A lower bound worked in full for HBePH₂, (4e, 4o)

The model geometry is Cs, with these bond lengths in Å: Be–P 2.06; Be–H1 1.34; P–H2, P–H3 1.40. Angles: P–Be–H1 180°, H2–P–Be 93°, H2–P–H3 96°. H is the Coulomb Hamiltonian of 4 electrons in the 4 natural orbitals of a ¹A′ CASSCF/cc-pVDZ solution, with 9 inner orbitals (8 a′, 1 a″) kept full.

Orbitals (Cs labels; main atomic weights):
1 (a′): σ(P–H); P 3p 51%, H2/H3 1s 43%
2 (a″): σ(P–H); H2/H3 1s 53%, P 3p 45%
3 (a″): σ*(P–H); P 3p 51%, H2/H3 1s 45%
4 (a′): σ*(P–H); H2/H3 1s 49%, P 3p 31%

With E_pq = Σ_σ a†_pσ a_qσ, and leaving out the constant energy of the nuclei and inner orbitals, H = Σ h_pq E_pq + ½ Σ (pq|rs)(E_pq E_rs − δ_qr E_ps). The integrals below, rounded to whole millihartrees (mEh), define this finite model, whose lower bounds say nothing about the continuum. Those not related to them by permutation symmetry are zero.
h₁₁ = −1747, h₂₂ = −1695, h₃₃ = −1053, h₄₄ = −1085, h₁₄ = 22, h₂₃ = 48
(11|11) = 448, (22|22) = 440, (33|33) = 433, (44|44) = 490, (11|22) = 426, (11|33) = 406, (11|44) = 453, (22|33) = 421, (22|44) = 441, (33|44) = 432
(12|12) = 117, (13|13) = 57, (14|14) = 81, (23|23) = 87, (24|24) = 77, (34|34) = 114
(11|23) = −41, (12|13) = −65, (12|24) = 74, (12|34) = −105, (13|24) = −63, (13|34) = 72, (14|22) = 27, (14|23) = −63, (14|33) = 27, (14|44) = 21, (22|23) = −33, (23|33) = −22, (23|44) = −59, (24|34) = −84

Enclose its lowest singlet energy E by a trial state and a certificate short enough to check.

Energy bounds are rounded outwards (lower ones down, upper ones up), and floors on eigenvalues and the certificate's constant are rounded down. Gaps come from the printed energies.

The determinant Φ with occupations |2200⟩ has E₀ = 2h₁₁ + 2h₂₂ + (11|11) + (22|22) + 4(11|22) − 2(12|12) = −4526. These orthogonal functions have its spin:
E₃₂²Φ/2, with coupling to Φ (23|23) = 87, lies −2h₂₂ + 2h₃₃ − (22|22) + (33|33) − 4(11|22) + 4(11|33) + 2(12|12) − 2(13|13) = 1317 above it
E₄₁²Φ/2, with coupling to Φ (14|14) = 81, lies −2h₁₁ + 2h₄₄ − (11|11) + (44|44) − 4(11|22) + 4(22|44) + 2(12|12) − 2(24|24) = 1506 above it
E₃₁E₄₂Φ, with squared norm 4 and coupling to Φ 4(13|24) − 2(14|23) = −126
E₄₂²Φ/2, with coupling to Φ (24|24) = 77
E₃₁²Φ/2, with coupling to Φ (13|13) = 57
On Φ and these, H − E₀ has the lower triangle [0; 87, 1317; 81, 0, 1506; −126, 336, 336, 5838; 77, 114, 117, −42, 1450; 57, 117, 114, −42, 0, 1413]. The coefficients 1, −0.07, −0.05, 0.03, −0.04, −0.03 give E ≤ −4526 − 18.6588/1.0135 ≤ −4544.41. Full CI, which is numerically exact, gives E ≤ −4555.064, so the correlation energy E₀ − E is 29.064 mEh.

On 4 electrons, H is a sum over pairs of K = (h + h′)/3 + v, where h and h′ act on the pair's two electrons and v is their repulsion. A singlet has on average 3 singlet and 3 triplet pairs. Each costs at least K's lowest eigenvalue for its spin (the D condition). The normalized pair 11 has 2×(−1747)/3 + 448 = −716.7, and 12 has (−1747 − 1695)/3 + 426 ± 117. Here are K's blocks, as rounded lower triangles, each with a floor on its eigenvalues that was proved by exact elimination.
Singlet 11, 14, 22, 23, 33, 44: [−716.7; 10.4, −410.0; 117.0, 104.7, −690.0; −91.9, −168.0, −24.0, −408.0; 57.0, 101.8, 87.0, −8.5, −269.0; 81.0, 40.1, 77.0, −118.8, 114.0, −233.3] ≥ −845.8
Singlet 12, 13, 24, 34: [−604.3; −90.0, −470.3; 108.3, −168.0, −408.7; −126.0, 106.3, −127.0, −166.7] ≥ −665.0
Triplet 12, 13, 24, 34: [−838.3; 40.0, −584.3; 39.7, −42.0, −562.7; 0, 37.7, 41.0, −394.7] ≥ −852.2
Triplet 14, 23: [−572.0; −42.0, −582.0] ≥ −619.3
So E ≥ −3×845.8 − 3×852.2 = −5094.0, a gap of 1854% of the correlation energy.

Holes give the Q condition. The full shell has the Fock elements F₁₁ = −1747 + 448 + 2×426 − 117 + 2×406 − 57 + 2×453 − 81 = 1016, F₂₂ = −1695 + 440 + 2×426 − 117 + 2×421 − 87 + 2×441 − 77 = 1040, F₃₃ = −1053 + 433 + 2×406 − 57 + 2×421 − 87 + 2×432 − 114 = 1640, F₄₄ = −1085 + 490 + 2×453 − 81 + 2×441 − 77 + 2×432 − 114 = 1785, F₁₄ = 5 and F₂₃ = −58, and the energy tr(h + F) = −99. Its 4 holes have −F for h and the same repulsion, and form 3 singlet and 3 triplet pairs.
Singlet 11, 14, 22, 23, 33, 44: [−229.3; −2.4, −399.7; 117.0, 104.7, −253.3; −91.9, −168.0, −19.3, −385.3; 57.0, 101.8, 87.0, −3.8, −660.3; 81.0, 27.3, 77.0, −118.8, 114.0, −700.0] ≥ −830.9
Singlet 12, 13, 24, 34: [−142.3; −86.7, −422.3; 99.3, −168.0, −423.7; −126.0, 97.3, −123.7, −595.7] ≥ −670.4
Triplet 12, 13, 24, 34: [−376.3; 43.3, −536.3; 48.7, −42.0, −577.7; 0, 46.7, 44.3, −823.7] ≥ −841.5
Triplet 14, 23: [−561.7; −42.0, −559.3] ≥ −602.6
So E ≥ −99 − 3×830.9 − 3×841.5 = −5116.2, a gap of 1931%.

Subtracting squares first does better. Let γ_pq = ⟨E_pq⟩ and Γ_pq,rs = Σ_στ ⟨a†_pσ a†_qτ a_sτ a_rσ⟩ = Γ_qp,sr = Γ_rs,pq in a real state, so that ⟨H⟩ = Σ h_pq γ_pq + ½ Σ (pr|qs) Γ_pq,rs. ‖B‖² is ⟨B†B⟩ summed over any spin components, P†_pq = a†_p↑a†_q↓ + a†_q↑a†_p↓ (one term if p = q), and σ_pq = a†_p σ a_q with Pauli's matrices.
s₁ = ‖P†₁₂ − 0.85P†₁₃ + 0.79P†₂₄ − 0.09P†₃₄‖² = 4.7094 − 1.7225γ₁₁ − 1.6241γ₂₂ − 0.7306γ₃₃ − 0.6322γ₄₄ − 1.733γ₁₄ + 1.8422γ₂₃ + Γ₁₂,₁₂ + Γ₁₂,₂₁ + 0.7225Γ₁₃,₁₃ + 0.7225Γ₁₃,₃₁ + 0.6241Γ₂₄,₂₄ + 0.6241Γ₂₄,₄₂ + 0.0081Γ₃₄,₃₄ + 0.0081Γ₃₄,₄₃ − 1.7Γ₁₂,₁₃ + 1.58Γ₁₂,₂₄ − 1.7Γ₁₂,₃₁ − 0.18Γ₁₂,₃₄ + 1.58Γ₁₂,₄₂ − 0.18Γ₁₂,₄₃ − 1.343Γ₁₃,₂₄ + 0.153Γ₁₃,₃₄ − 1.343Γ₁₃,₄₂ + 0.153Γ₁₃,₄₃ − 0.1422Γ₂₄,₃₄ − 0.1422Γ₂₄,₄₃
s₂ = ‖P†₂₂ + 0.99P†₁₁ + 0.14P†₄₄ + 0.11P†₃₃‖² = 2.0118 − 0.9801γ₁₁ − γ₂₂ − 0.0121γ₃₃ − 0.0196γ₄₄ + 0.49005Γ₁₁,₁₁ + 0.5Γ₂₂,₂₂ + 0.00605Γ₃₃,₃₃ + 0.0098Γ₄₄,₄₄ + 0.99Γ₁₁,₂₂ + 0.1089Γ₁₁,₃₃ + 0.1386Γ₁₁,₄₄ + 0.11Γ₂₂,₃₃ + 0.14Γ₂₂,₄₄ + 0.0154Γ₃₃,₄₄
s₃ = ‖P†₁₂ + 0.88P†₁₃ − 0.34P†₂₄ − 0.08P†₃₄‖² = 3.7928 − 1.7744γ₁₁ − 1.1156γ₂₂ − 0.7808γ₃₃ − 0.122γ₄₄ + 0.8208γ₁₄ − 1.8144γ₂₃ + Γ₁₂,₁₂ + Γ₁₂,₂₁ + 0.7744Γ₁₃,₁₃ + 0.7744Γ₁₃,₃₁ + 0.1156Γ₂₄,₂₄ + 0.1156Γ₂₄,₄₂ + 0.0064Γ₃₄,₃₄ + 0.0064Γ₃₄,₄₃ + 1.76Γ₁₂,₁₃ − 0.68Γ₁₂,₂₄ + 1.76Γ₁₂,₃₁ − 0.16Γ₁₂,₃₄ − 0.68Γ₁₂,₄₂ − 0.16Γ₁₂,₄₃ − 0.5984Γ₁₃,₂₄ − 0.1408Γ₁₃,₃₄ − 0.5984Γ₁₃,₄₂ − 0.1408Γ₁₃,₄₃ + 0.0544Γ₂₄,₃₄ + 0.0544Γ₂₄,₄₃
s₄ = ‖P†₁₄ − 0.76P†₂₃ + 0.52P†₂₂ + 0.05P†₃₃‖² = 3.4281 − γ₁₁ − 0.848γ₂₂ − 0.5801γ₃₃ − γ₄₄ + 0.8664γ₂₃ + Γ₁₄,₁₄ + Γ₁₄,₄₁ + 0.1352Γ₂₂,₂₂ + 0.5776Γ₂₃,₂₃ + 0.5776Γ₂₃,₃₂ + 0.00125Γ₃₃,₃₃ + 1.04Γ₁₄,₂₂ − 1.52Γ₁₄,₂₃ − 1.52Γ₁₄,₃₂ + 0.1Γ₁₄,₃₃ − 0.7904Γ₂₂,₂₃ + 0.026Γ₂₂,₃₃ − 0.076Γ₂₃,₃₃
s₅ = ‖P†₂₃ − 0.71P†₁₄ − 0.67P†₁₁ − 0.07P†₄₄‖² = 3.462 − 0.953γ₁₁ − γ₂₂ − γ₃₃ − 0.509γ₄₄ − 1.0508γ₁₄ + 0.22445Γ₁₁,₁₁ + 0.5041Γ₁₄,₁₄ + 0.5041Γ₁₄,₄₁ + Γ₂₃,₂₃ + Γ₂₃,₃₂ + 0.00245Γ₄₄,₄₄ + 0.9514Γ₁₁,₁₄ − 1.34Γ₁₁,₂₃ + 0.0469Γ₁₁,₄₄ − 1.42Γ₁₄,₂₃ − 1.42Γ₁₄,₃₂ + 0.0994Γ₁₄,₄₄ − 0.14Γ₂₃,₄₄
s₆ = ‖σ₂₃ − 0.92σ₁₄ + 0.11σ₄₁ − 0.11σ₃₂‖² = 0.0363γ₁₁ + 0.0363γ₂₂ + 3γ₃₃ + 2.5392γ₄₄ − 1.717Γ₁₄,₁₄ − 0.8585Γ₁₄,₄₁ − 2.0242Γ₂₃,₂₃ − 1.0121Γ₂₃,₃₂ + 0.6072Γ₁₁,₄₄ − 0.8448Γ₁₂,₃₄ − 0.4224Γ₁₂,₄₃ + 3.7284Γ₁₃,₂₄ + 1.8642Γ₁₃,₄₂ + 0.66Γ₂₂,₃₃
s₇ = ‖σ₂₄ − 0.89σ₁₃ − 0.1σ₄₂ + 0.08σ₃₁‖² = 0.0192γ₁₁ + 0.03γ₂₂ + 2.3763γ₃₃ + 3γ₄₄ − 1.597Γ₁₃,₁₃ − 0.7985Γ₁₃,₃₁ − 2.02Γ₂₄,₂₄ − 1.01Γ₂₄,₄₂ + 0.4272Γ₁₁,₃₃ − 0.338Γ₁₂,₃₄ − 0.676Γ₁₂,₄₃ + 3.592Γ₁₄,₂₃ + 1.796Γ₁₄,₃₂ + 0.6Γ₂₂,₄₄
s₈ = ‖E₂₃ + 0.08E₃₂ − 0.07E₄₁‖² = 0.0049γ₁₁ + 0.0064γ₂₂ + γ₃₃ + 0.0049Γ₁₄,₄₁ + 1.0064Γ₂₃,₃₂ − 0.14Γ₁₂,₄₃ − 0.0112Γ₁₃,₄₂ + 0.16Γ₂₂,₃₃
s₉ = ‖P†₁₄ + 0.52P†₂₃ − 0.28P†₁₁ − 0.01P†₄₄‖² = 2.6193 − 1.0784γ₁₁ − 0.2704γ₂₂ − 0.2704γ₃₃ − 1.0001γ₄₄ + 0.58γ₁₄ + 0.0392Γ₁₁,₁₁ + Γ₁₄,₁₄ + Γ₁₄,₄₁ + 0.2704Γ₂₃,₂₃ + 0.2704Γ₂₃,₃₂ + 0.00005Γ₄₄,₄₄ − 0.56Γ₁₁,₁₄ − 0.2912Γ₁₁,₂₃ + 0.0028Γ₁₁,₄₄ + 1.04Γ₁₄,₂₃ + 1.04Γ₁₄,₃₂ − 0.02Γ₁₄,₄₄ − 0.0104Γ₂₃,₄₄

In ⟨H⟩ − 98.3s₁ − 116s₂ − 27s₃ − 125s₄ − 84s₅ − 67.9s₆ − 70.3s₇ − 36.5s₈ − s₉, these coefficients change:
constant: −4.7094×98.3 − 2.0118×116 − 3.7928×27 − 3.4281×125 − 3.462×84 − 2.6193×1 ≥ −1520.65
γ₁₁: −1747 + 1.7225×98.3 + 0.9801×116 + 1.7744×27 + 125 + 0.953×84 − 0.0363×67.9 − 0.0192×70.3 − 0.0049×36.5 + 1.0784×1 ≈ −1213.94
γ₂₂: −1695 + 1.6241×98.3 + 116 + 1.1156×27 + 0.848×125 + 84 − 0.0363×67.9 − 0.03×70.3 − 0.0064×36.5 + 0.2704×1 ≈ −1203.77
γ₃₃: −1053 + 0.7306×98.3 + 0.0121×116 + 0.7808×27 + 0.5801×125 + 84 − 3×67.9 − 2.3763×70.3 − 36.5 + 0.2704×1 ≈ −1209.17
γ₄₄: −1085 + 0.6322×98.3 + 0.0196×116 + 0.122×27 + 125 + 0.509×84 − 2.5392×67.9 − 3×70.3 + 1.0001×1 ≈ −1231.84
γ₁₄: 44 + 1.733×98.3 − 0.8208×27 + 1.0508×84 − 0.58×1 ≈ 279.88
γ₂₃: 96 − 1.8422×98.3 + 1.8144×27 − 0.8664×125 ≈ −144.4
Γ₁₁,₁₁: 224 − 0.49005×116 − 0.22445×84 − 0.0392×1 ≈ 148.26
Γ₁₂,₁₂: 426 − 98.3 − 27 = 300.7
Γ₁₂,₂₁: 117 − 98.3 − 27 = −8.3
Γ₁₃,₁₃: 406 − 0.7225×98.3 − 0.7744×27 + 1.597×70.3 ≈ 426.34
Γ₁₃,₃₁: 57 − 0.7225×98.3 − 0.7744×27 + 0.7985×70.3 ≈ 21.2
Γ₁₄,₁₄: 453 − 125 − 0.5041×84 + 1.717×67.9 − 1 ≈ 401.24
Γ₁₄,₄₁: 81 − 125 − 0.5041×84 + 0.8585×67.9 − 0.0049×36.5 − 1 ≈ −29.23
Γ₂₂,₂₂: 220 − 0.5×116 − 0.1352×125 = 145.1
Γ₂₃,₂₃: 421 − 0.5776×125 − 84 + 2.0242×67.9 − 0.2704×1 ≈ 401.97
Γ₂₃,₃₂: 87 − 0.5776×125 − 84 + 1.0121×67.9 − 1.0064×36.5 − 0.2704×1 ≈ −37.48
Γ₂₄,₂₄: 441 − 0.6241×98.3 − 0.1156×27 + 2.02×70.3 ≈ 518.54
Γ₂₄,₄₂: 77 − 0.6241×98.3 − 0.1156×27 + 1.01×70.3 ≈ 83.53
Γ₃₃,₃₃: 216.5 − 0.00605×116 − 0.00125×125 ≈ 215.64
Γ₃₄,₃₄: 432 − 0.0081×98.3 − 0.0064×27 ≈ 431.03
Γ₃₄,₄₃: 114 − 0.0081×98.3 − 0.0064×27 ≈ 113.03
Γ₄₄,₄₄: 245 − 0.0098×116 − 0.00245×84 − 0.00005×1 ≈ 243.66
Γ₁₁,₁₄: −0.9514×84 + 0.56×1 ≈ −79.36
Γ₁₁,₂₂: 117 − 0.99×116 = 2.16
Γ₁₁,₂₃: −130 + 1.34×84 + 0.2912×1 ≈ −17.15
Γ₁₁,₃₃: 57 − 0.1089×116 − 0.4272×70.3 ≈ 14.34
Γ₁₁,₄₄: 81 − 0.1386×116 − 0.0469×84 − 0.6072×67.9 − 0.0028×1 ≈ 19.75
Γ₁₂,₁₃: −82 + 1.7×98.3 − 1.76×27 = 37.59
Γ₁₂,₂₄: 148 − 1.58×98.3 + 0.68×27 ≈ 11.05
Γ₁₂,₃₁: −130 + 1.7×98.3 − 1.76×27 = −10.41
Γ₁₂,₃₄: −126 + 0.18×98.3 + 0.16×27 + 0.8448×67.9 + 0.338×70.3 ≈ −22.86
Γ₁₂,₄₂: 54 − 1.58×98.3 + 0.68×27 ≈ −82.95
Γ₁₂,₄₃: −126 + 0.18×98.3 + 0.16×27 + 0.4224×67.9 + 0.676×70.3 + 0.14×36.5 ≈ −22.67
Γ₁₃,₂₄: −210 + 1.343×98.3 + 0.5984×27 − 3.7284×67.9 ≈ −314.98
Γ₁₃,₃₄: 144 − 0.153×98.3 + 0.1408×27 ≈ 132.76
Γ₁₃,₄₂: −126 + 1.343×98.3 + 0.5984×27 − 1.8642×67.9 + 0.0112×36.5 ≈ −104
Γ₁₃,₄₃: 54 − 0.153×98.3 + 0.1408×27 ≈ 42.76
Γ₁₄,₂₂: 148 − 1.04×125 = 18
Γ₁₄,₂₃: −210 + 1.52×125 + 1.42×84 − 3.592×70.3 − 1.04×1 ≈ −154.28
Γ₁₄,₃₂: −126 + 1.52×125 + 1.42×84 − 1.796×70.3 − 1.04×1 ≈ 55.98
Γ₁₄,₃₃: 144 − 0.1×125 = 131.5
Γ₁₄,₄₄: 42 − 0.0994×84 + 0.02×1 ≈ 33.67
Γ₂₂,₂₃: −66 + 0.7904×125 = 32.8
Γ₂₂,₃₃: 87 − 0.11×116 − 0.026×125 − 0.66×67.9 − 0.16×36.5 ≈ 20.34
Γ₂₂,₄₄: 77 − 0.14×116 − 0.6×70.3 = 18.58
Γ₂₃,₃₃: −44 + 0.076×125 = −34.5
Γ₂₃,₄₄: −168 + 0.14×84 + 0.0104×1 ≈ −156.23
Γ₂₄,₃₄: −118 + 0.1422×98.3 − 0.0544×27 ≈ −105.49
Γ₂₄,₄₃: −168 + 0.1422×98.3 − 0.0544×27 ≈ −155.49
Γ₃₃,₄₄: 114 − 0.0154×116 ≈ 112.21
Sharing each, unrounded, among its equal moments gives new integrals, and a new K.
Singlet 11, 14, 22, 23, 33, 44: [−512.77; 9.85, −443.25; 2.16, 12.73, −512.31; −12.13, −49.15, −10.84, −439.82; 14.34, 92.98, 20.34, −58.43, −374.83; 19.75, 89.78, 18.58, −110.47, 112.21, −333.91] ≥ −515.69
Singlet 12, 13, 24, 34: [−513.50; −10.48, −360.16; 10.69, −209.49, −209.80; −22.77, 134.41, −154.56, −269.61] ≥ −515.68
Triplet 12, 13, 24, 34: [−496.90; −0.07, −402.57; 0.35, −105.49, −376.87; −0.10, −1.65, 0.93, −495.67] ≥ −496.94
Triplet 14, 23: [−384.79; −105.13, −364.86] ≥ −480.43
So E ≥ −1520.65 − 3×515.69 − 3×496.94 = −4558.54, a gap of 12%, and with the short trial state −4558.54 ≤ E ≤ −4544.41.

What each square buys, with the weights optimized afresh each time:
square | E ≥ with those up to it | E ≥ with all but it
s₁ | −4828 | −4789
s₂ | −4662.9 | −4782
s₃ | −4639.0 | −4598.8
s₄ | −4622.3 | −4615.6
s₅ | −4597.7 | −4601.8
s₆ | −4579.9 | −4588.1
s₇ | −4559.5 | −4579.9
s₈ | −4557.7 | −4559.5
s₉ | −4557.7 | −4557.7

A semidefinite program over all squares of aa, a†a† and a†a (DQG) certifies −4555.723 (a gap of 2.3%, in 0.02 s). Adding T1 and T2′, the sums of two squares of cubic operators whose three-electron terms cancel, gives −4555.065 (exact but for rounding).